A lower bound worked in full for nitrosyl cyanide (NCNO), (4e, 4o)

The model geometry is planar Cs, with these bond lengths in Å: N1–O 1.20; C–N1 1.31; C–N2 1.16. Angles: O–N1–C 130°, N2–C–N1 162°. Dihedral: O–N1–C–N2 180°. H is the Coulomb Hamiltonian of 4 electrons in the 4 natural orbitals of a ¹A′ CASSCF/cc-pVDZ solution, with 12 inner orbitals (10 a′, 2 a″) kept full.

Orbitals (Cs labels; main atomic weights):
1 (a′): σ(N1–O); N1 2s 47%, O 2p 31%
2 (a′): σ(N1–O); N1 2p 63%, O 2p 26%
3 (a′): σ*(N1–O); O 2p 33%, N1 2p 31%, N1 2s 18%
4 (a″): π*(N1–O); N1 2p 48%, O 2p 31%, non-valence 18%

With E_pq = Σ_σ a†_pσ a_qσ, and leaving out the constant energy of the nuclei and inner orbitals, H = Σ h_pq E_pq + ½ Σ (pq|rs)(E_pq E_rs − δ_qr E_ps). The integrals below, rounded to whole millihartrees (mEh), define this finite model, whose lower bounds say nothing about the continuum. Those not related to them by permutation symmetry are zero.
h₁₁ = −2792, h₂₂ = −2567, h₃₃ = −1685, h₄₄ = −1855, h₁₂ = 244, h₁₃ = 178, h₂₃ = −111
(11|11) = 686, (22|22) = 656, (33|33) = 909, (44|44) = 645, (11|22) = 633, (11|33) = 684, (11|44) = 616, (22|33) = 703, (22|44) = 588, (33|44) = 604
(12|12) = 148, (13|13) = 102, (14|14) = 77, (23|23) = 153, (24|24) = 46, (34|34) = 24
(11|12) = −8, (11|13) = −65, (11|23) = 27, (12|13) = −27, (12|22) = −29, (12|23) = 68, (12|33) = −148, (12|44) = 40, (13|22) = −23, (13|23) = −97, (13|33) = −5, (13|44) = −49, (14|24) = 46, (14|34) = −15, (22|23) = 27, (23|33) = −44, (23|44) = 45, (24|34) = −8

Enclose its lowest singlet energy E by a trial state and a certificate short enough to check.

Energy bounds are rounded outwards (lower ones down, upper ones up), and floors on eigenvalues and the certificate's constant are rounded down. Gaps come from the printed energies.

The determinant Φ with occupations |2200⟩ has E₀ = 2h₁₁ + 2h₂₂ + (11|11) + (22|22) + 4(11|22) − 2(12|12) = −7140. These orthogonal functions have its spin:
E₃₂²Φ/2, with coupling to Φ (23|23) = 153, lies −2h₂₂ + 2h₃₃ − (22|22) + (33|33) − 4(11|22) + 4(11|33) + 2(12|12) − 2(13|13) = 2313 above it
E₃₁E₃₂Φ, with squared norm 2 and coupling to Φ 2(13|23) = −194
E₄₁²Φ/2, with coupling to Φ (14|14) = 77
E₄₁E₄₂Φ, with squared norm 2 and coupling to Φ 2(14|24) = 92
E₃₁²Φ/2, with coupling to Φ (13|13) = 102
On Φ and these, H − E₀ has the lower triangle [0; 153, 2313; −194, −74, 5240; 77, 0, 0, 1857; 92, 0, 48, −498, 3564; 102, 148, −32, 24, 0, 2707]. The coefficients 1, −0.06, 0.04, −0.05, −0.03, −0.03 give E ≤ −7140 − 26.7952/1.012 ≤ −7166.47. Full CI, which is numerically exact, gives E ≤ −7168.944, so the correlation energy E₀ − E is 28.944 mEh.

On 4 electrons, H is a sum over pairs of K = (h + h′)/3 + v, where h and h′ act on the pair's two electrons and v is their repulsion. A singlet has on average 3 singlet and 3 triplet pairs. Each costs at least K's lowest eigenvalue for its spin (the D condition). The normalized pair 11 has 2×(−2792)/3 + 686 = −1175.3, and 12 has (−2792 − 2567)/3 + 633 ± 148. Here are K's blocks, as rounded lower triangles, each with a floor on its eigenvalues that was proved by exact elimination.
Singlet 11, 12, 13, 22, 23, 33, 44: [−1175.3; 103.7, −1005.3; −8.0, −37.0, −706.3; 148.0, 74.0, 96.2, −1055.3; −38.2, 104.3, −163.7, −14.1, −561.3; 102.0, −137.2, 76.8, 153.0, −114.6, −214.3; 77.0, 65.1, −21.2, 46.0, −11.3, 24.0, −591.7] ≥ −1294.7
Singlet 14, 24, 34: [−856.0; 167.3, −840.0; −4.7, 0, −552.0] ≥ −1015.6
Triplet 12, 13, 23: [−1301.3; 17.0, −910.3; 31.7, 30.3, −867.3] ≥ −1304.2
Triplet 14, 24, 34: [−1010.0; 75.3, −932.0; 25.3, 16.0, −600.0] ≥ −1056.3
So E ≥ −3×1294.7 − 3×1304.2 = −7796.7, a gap of 2169% of the correlation energy.

Holes give the Q condition. The full shell has the Fock elements F₁₁ = −2792 + 686 + 2×633 − 148 + 2×684 − 102 + 2×616 − 77 = 1433, F₂₂ = −2567 + 656 + 2×633 − 148 + 2×703 − 153 + 2×588 − 46 = 1590, F₃₃ = −1685 + 909 + 2×684 − 102 + 2×703 − 153 + 2×604 − 24 = 2927, F₄₄ = −1855 + 645 + 2×616 − 77 + 2×588 − 46 + 2×604 − 24 = 2259, F₁₂ = 42, F₁₃ = −89 and F₂₃ = 51, and the energy tr(h + F) = −690. Its 4 holes have −F for h and the same repulsion, and form 3 singlet and 3 triplet pairs.
Singlet 11, 12, 13, 22, 23, 33, 44: [−269.3; −31.1, −226.7; −50.0, −17.0, −667.3; 148.0, −60.8, 96.2, −404.0; −38.2, 74.7, −259.0, 14.1, −649.7; 102.0, −137.2, 34.9, 153.0, −86.3, −1042.3; 77.0, 65.1, −21.2, 46.0, −11.3, 24.0, −861.0] ≥ −1113.9
Singlet 14, 24, 34: [−537.7; 72.0, −649.0; −34.3, 20.0, −1100.7] ≥ −1104.2
Triplet 12, 13, 23: [−522.7; 37.0, −871.3; 61.3, −65.0, −955.7] ≥ −1001.7
Triplet 14, 24, 34: [−691.7; −20.0, −741.0; −4.3, 36.0, −1148.7] ≥ −1151.9
So E ≥ −690 − 3×1113.9 − 3×1151.9 = −7487.4, a gap of 1100%.

Subtracting squares first does better. Let γ_pq = ⟨E_pq⟩ and Γ_pq,rs = Σ_στ ⟨a†_pσ a†_qτ a_sτ a_rσ⟩ = Γ_qp,sr = Γ_rs,pq in a real state, so that ⟨H⟩ = Σ h_pq γ_pq + ½ Σ (pr|qs) Γ_pq,rs. ‖B‖² is ⟨B†B⟩ summed over any spin components, P†_pq = a†_p↑a†_q↓ + a†_q↑a†_p↓ (one term if p = q), and σ_pq = a†_p σ a_q with Pauli's matrices.
s₁ = ‖P†₁₂ + 0.09P†₄₄ − 0.08P†₃₃‖² = 2.0145 − γ₁₁ − γ₂₂ − 0.0064γ₃₃ − 0.0081γ₄₄ + Γ₁₂,₁₂ + Γ₁₂,₂₁ + 0.0032Γ₃₃,₃₃ + 0.00405Γ₄₄,₄₄ − 0.16Γ₁₂,₃₃ + 0.18Γ₁₂,₄₄ − 0.0072Γ₃₃,₄₄
s₂ = ‖σ₁₁ + 0.54σ₂₂ − 0.45σ₂₁ − 0.43σ₁₂‖² = 3.6075γ₁₁ + 1.4295γ₂₂ − 4.038γ₁₂ − 3Γ₁₁,₁₁ − 1.8548Γ₁₂,₁₂ − 2.5474Γ₁₂,₂₁ − 0.8748Γ₂₂,₂₂ + 5.28Γ₁₁,₁₂ − 1.161Γ₁₁,₂₂ + 2.8512Γ₁₂,₂₂
s₃ = ‖P†₁₁ + 0.59P†₂₂ + 0.09P†₄₄ + 0.07P†₃₃‖² = 1.3611 − γ₁₁ − 0.3481γ₂₂ − 0.0049γ₃₃ − 0.0081γ₄₄ + 0.5Γ₁₁,₁₁ + 0.17405Γ₂₂,₂₂ + 0.00245Γ₃₃,₃₃ + 0.00405Γ₄₄,₄₄ + 0.59Γ₁₁,₂₂ + 0.07Γ₁₁,₃₃ + 0.09Γ₁₁,₄₄ + 0.0413Γ₂₂,₃₃ + 0.0531Γ₂₂,₄₄ + 0.0063Γ₃₃,₄₄
s₄ = ‖P†₁₁ − 0.69P†₁₂ − 0.34P†₂₃ + 0.09P†₃₃‖² = 2.1915 − 1.4761γ₁₁ − 0.5917γ₂₂ − 0.1237γ₃₃ + 1.38γ₁₂ − 0.4692γ₁₃ + 0.0612γ₂₃ + 0.5Γ₁₁,₁₁ + 0.4761Γ₁₂,₁₂ + 0.4761Γ₁₂,₂₁ + 0.1156Γ₂₃,₂₃ + 0.1156Γ₂₃,₃₂ + 0.00405Γ₃₃,₃₃ − 1.38Γ₁₁,₁₂ − 0.68Γ₁₁,₂₃ + 0.09Γ₁₁,₃₃ + 0.4692Γ₁₂,₂₃ + 0.4692Γ₁₂,₃₂ − 0.1242Γ₁₂,₃₃ − 0.0612Γ₂₃,₃₃
s₅ = ‖P†₁₃ + 0.75P†₂₂ − 0.33P†₂₃‖² = 2.7803 − γ₁₁ − 0.6714γ₂₂ − 1.1089γ₃₃ + 0.66γ₁₂ + 0.495γ₂₃ + Γ₁₃,₁₃ + Γ₁₃,₃₁ + 0.28125Γ₂₂,₂₂ + 0.1089Γ₂₃,₂₃ + 0.1089Γ₂₃,₃₂ + 1.5Γ₁₃,₂₂ − 0.66Γ₁₃,₂₃ − 0.66Γ₁₃,₃₂ − 0.495Γ₂₂,₂₃
s₆ = ‖E₂₃ + 0.61E₂₁ + 0.07E₃₂‖² = 0.3721γ₁₁ + 0.0049γ₂₂ + γ₃₃ + 1.22γ₁₃ + 0.3721Γ₁₂,₂₁ + 1.0049Γ₂₃,₃₂ + 1.22Γ₁₂,₂₃ + 0.0854Γ₁₃,₂₂ + 0.14Γ₂₂,₃₃
s₇ = ‖σ₁₂ + 0.61σ₂₁ + 0.46σ₁₁ + 0.44σ₂₂‖² = 1.7511γ₁₁ + 3.5808γ₂₂ + 4.3704γ₁₂ − 0.6348Γ₁₁,₁₁ − 3.149Γ₁₂,₁₂ − 2.1817Γ₁₂,₂₁ − 0.5808Γ₂₂,₂₂ − 4.4436Γ₁₁,₁₂ − 3.66Γ₁₁,₂₂ − 4.2504Γ₁₂,₂₂
s₈ = ‖σ₃₃ + 0.07σ₁₁‖² = 0.0147γ₁₁ + 3γ₃₃ − 0.0147Γ₁₁,₁₁ − 0.14Γ₁₃,₁₃ − 0.28Γ₁₃,₃₁ − 3Γ₃₃,₃₃
s₉ = ‖P†₁₃ − 0.98P†₂₃ − 0.34P†₁₂ + 0.06P†₃₃‖² = 4.1556 − 1.1156γ₁₁ − 1.076γ₂₂ − 1.964γ₃₃ + 1.96γ₁₂ − 0.7864γ₁₃ + 0.7976γ₂₃ + 0.1156Γ₁₂,₁₂ + 0.1156Γ₁₂,₂₁ + Γ₁₃,₁₃ + Γ₁₃,₃₁ + 0.9604Γ₂₃,₂₃ + 0.9604Γ₂₃,₃₂ + 0.0018Γ₃₃,₃₃ − 0.68Γ₁₂,₁₃ + 0.6664Γ₁₂,₂₃ − 0.68Γ₁₂,₃₁ + 0.6664Γ₁₂,₃₂ − 0.0408Γ₁₂,₃₃ − 1.96Γ₁₃,₂₃ − 1.96Γ₁₃,₃₂ + 0.12Γ₁₃,₃₃ − 0.1176Γ₂₃,₃₃
s₁₀ = ‖E₁₄ + 0.7E₂₄ + 0.09E₄₁ + 0.07E₄₂‖² = 0.0081γ₁₁ + 0.0049γ₂₂ + 1.49γ₄₄ + 0.0126γ₁₂ + 1.0081Γ₁₄,₄₁ + 0.4949Γ₂₄,₄₂ + 0.18Γ₁₁,₄₄ + 0.266Γ₁₂,₄₄ + 1.4126Γ₁₄,₄₂ + 0.098Γ₂₂,₄₄

In ⟨H⟩ − 268.4s₁ − 56s₂ − 505s₃ − 69s₄ − 83.2s₅ − 40.7s₆ − 24s₇ − 269.8s₈ − 71s₉ − 132s₁₀, these coefficients change:
constant: −2.0145×268.4 − 1.3611×505 − 2.1915×69 − 2.7803×83.2 − 4.1556×71 ≥ −1905.63
γ₁₁: −2792 + 268.4 − 3.6075×56 + 505 + 1.4761×69 + 83.2 − 0.3721×40.7 − 1.7511×24 − 0.0147×269.8 + 1.1156×71 − 0.0081×132 ≈ −2018.57
γ₂₂: −2567 + 268.4 − 1.4295×56 + 0.3481×505 + 0.5917×69 + 0.6714×83.2 − 0.0049×40.7 − 3.5808×24 + 1.076×71 − 0.0049×132 ≈ −2116.56
γ₃₃: −1685 + 0.0064×268.4 + 0.0049×505 + 0.1237×69 + 1.1089×83.2 − 40.7 − 3×269.8 + 1.964×71 ≈ −2290.67
γ₄₄: −1855 + 0.0081×268.4 + 0.0081×505 − 1.49×132 ≈ −2045.42
γ₁₂: 488 + 4.038×56 − 1.38×69 − 0.66×83.2 − 4.3704×24 − 1.96×71 − 0.0126×132 ≈ 318.28
γ₁₃: 356 + 0.4692×69 − 1.22×40.7 + 0.7864×71 ≈ 394.56
γ₂₃: −222 − 0.0612×69 − 0.495×83.2 − 0.7976×71 ≈ −324.04
Γ₁₁,₁₁: 343 + 3×56 − 0.5×505 − 0.5×69 + 0.6348×24 + 0.0147×269.8 ≈ 243.2
Γ₁₂,₁₂: 633 − 268.4 + 1.8548×56 − 0.4761×69 + 3.149×24 − 0.1156×71 ≈ 502.99
Γ₁₂,₂₁: 148 − 268.4 + 2.5474×56 − 0.4761×69 − 0.3721×40.7 + 2.1817×24 − 0.1156×71 ≈ 18.41
Γ₁₃,₁₃: 684 − 83.2 + 0.14×269.8 − 71 ≈ 567.57
Γ₁₃,₃₁: 102 − 83.2 + 0.28×269.8 − 71 ≈ 23.34
Γ₁₄,₄₁: 77 − 1.0081×132 ≈ −56.07
Γ₂₂,₂₂: 328 + 0.8748×56 − 0.17405×505 − 0.28125×83.2 + 0.5808×24 ≈ 279.63
Γ₂₃,₂₃: 703 − 0.1156×69 − 0.1089×83.2 − 0.9604×71 ≈ 617.77
Γ₂₃,₃₂: 153 − 0.1156×69 − 0.1089×83.2 − 1.0049×40.7 − 0.9604×71 ≈ 26.88
Γ₂₄,₄₂: 46 − 0.4949×132 ≈ −19.33
Γ₃₃,₃₃: 454.5 − 0.0032×268.4 − 0.00245×505 − 0.00405×69 + 3×269.8 − 0.0018×71 ≈ 1261.4
Γ₄₄,₄₄: 322.5 − 0.00405×268.4 − 0.00405×505 ≈ 319.37
Γ₁₁,₁₂: −16 − 5.28×56 + 1.38×69 + 4.4436×24 ≈ −109.81
Γ₁₁,₂₂: 148 + 1.161×56 − 0.59×505 + 3.66×24 ≈ 2.91
Γ₁₁,₂₃: −54 + 0.68×69 = −7.08
Γ₁₁,₃₃: 102 − 0.07×505 − 0.09×69 = 60.44
Γ₁₁,₄₄: 77 − 0.09×505 − 0.18×132 = 7.79
Γ₁₂,₁₃: 54 + 0.68×71 = 102.28
Γ₁₂,₂₂: −58 − 2.8512×56 + 4.2504×24 ≈ −115.66
Γ₁₂,₂₃: 136 − 0.4692×69 − 1.22×40.7 − 0.6664×71 ≈ 6.66
Γ₁₂,₃₁: −54 + 0.68×71 = −5.72
Γ₁₂,₃₂: −46 − 0.4692×69 − 0.6664×71 ≈ −125.69
Γ₁₂,₃₃: −194 + 0.16×268.4 + 0.1242×69 + 0.0408×71 ≈ −139.59
Γ₁₂,₄₄: 92 − 0.18×268.4 − 0.266×132 ≈ 8.58
Γ₁₃,₂₂: 136 − 1.5×83.2 − 0.0854×40.7 ≈ 7.72
Γ₁₃,₂₃: −296 + 0.66×83.2 + 1.96×71 ≈ −101.93
Γ₁₃,₃₂: −194 + 0.66×83.2 + 1.96×71 ≈ 0.07
Γ₁₃,₃₃: −10 − 0.12×71 = −18.52
Γ₁₄,₄₂: 92 − 1.4126×132 ≈ −94.46
Γ₂₂,₂₃: 54 + 0.495×83.2 ≈ 95.18
Γ₂₂,₃₃: 153 − 0.0413×505 − 0.14×40.7 ≈ 126.45
Γ₂₂,₄₄: 46 − 0.0531×505 − 0.098×132 ≈ 6.25
Γ₂₃,₃₃: −88 + 0.0612×69 + 0.1176×71 ≈ −75.43
Γ₃₃,₄₄: 24 + 0.0072×268.4 − 0.0063×505 ≈ 22.75
Sharing each, unrounded, among its equal moments gives new integrals, and a new K.
Singlet 11, 12, 13, 22, 23, 33, 44: [−859.31; −2.63, −856.98; 1.07, −5.73, −845.50; 2.91, −6.76, 5.46, −851.78; −5.01, 6.24, 2.12, −9.07, −824.43; 60.44, −98.70, 79.90, 126.45, −129.71, 995.68; 7.79, 6.06, −21.21, 6.25, −11.31, 22.75, −724.87] ≥ −862.66
Singlet 14, 24, 34: [−794.73; 45.82, −818.65; 1.76, −17.01, −817.36] ≥ −859.20
Triplet 12, 13, 23: [−893.80; −0.01, −892.18; 0.41, 2.05, −878.18] ≥ −893.82
Triplet 14, 24, 34: [−682.59; 140.28, −780.00; 31.76, −1.01, −865.36] ≥ −893.81
So E ≥ −1905.63 − 3×862.66 − 3×893.82 = −7175.07, a gap of 21%, and with the short trial state −7175.07 ≤ E ≤ −7166.47.

What each square buys, with the weights optimized afresh each time:
square | E ≥ with those up to it | E ≥ with all but it
s₁ | −7704 | −7505
s₂ | −7586 | −7336.7
s₃ | −7339.3 | −7496
s₄ | −7270.4 | −7220.8
s₅ | −7225.3 | −7213.4
s₆ | −7218.4 | −7188.9
s₇ | −7212.1 | −7205.4
s₈ | −7196.1 | −7195.6
s₉ | −7176.0 | −7193.1
s₁₀ | −7172.0 | −7176.0

A semidefinite program over all squares of aa, a†a† and a†a (DQG) certifies −7169.189 (a gap of 0.85%, in 0.02 s). Adding T1 and T2′, the sums of two squares of cubic operators whose three-electron terms cancel, gives −7168.945 (exact but for rounding).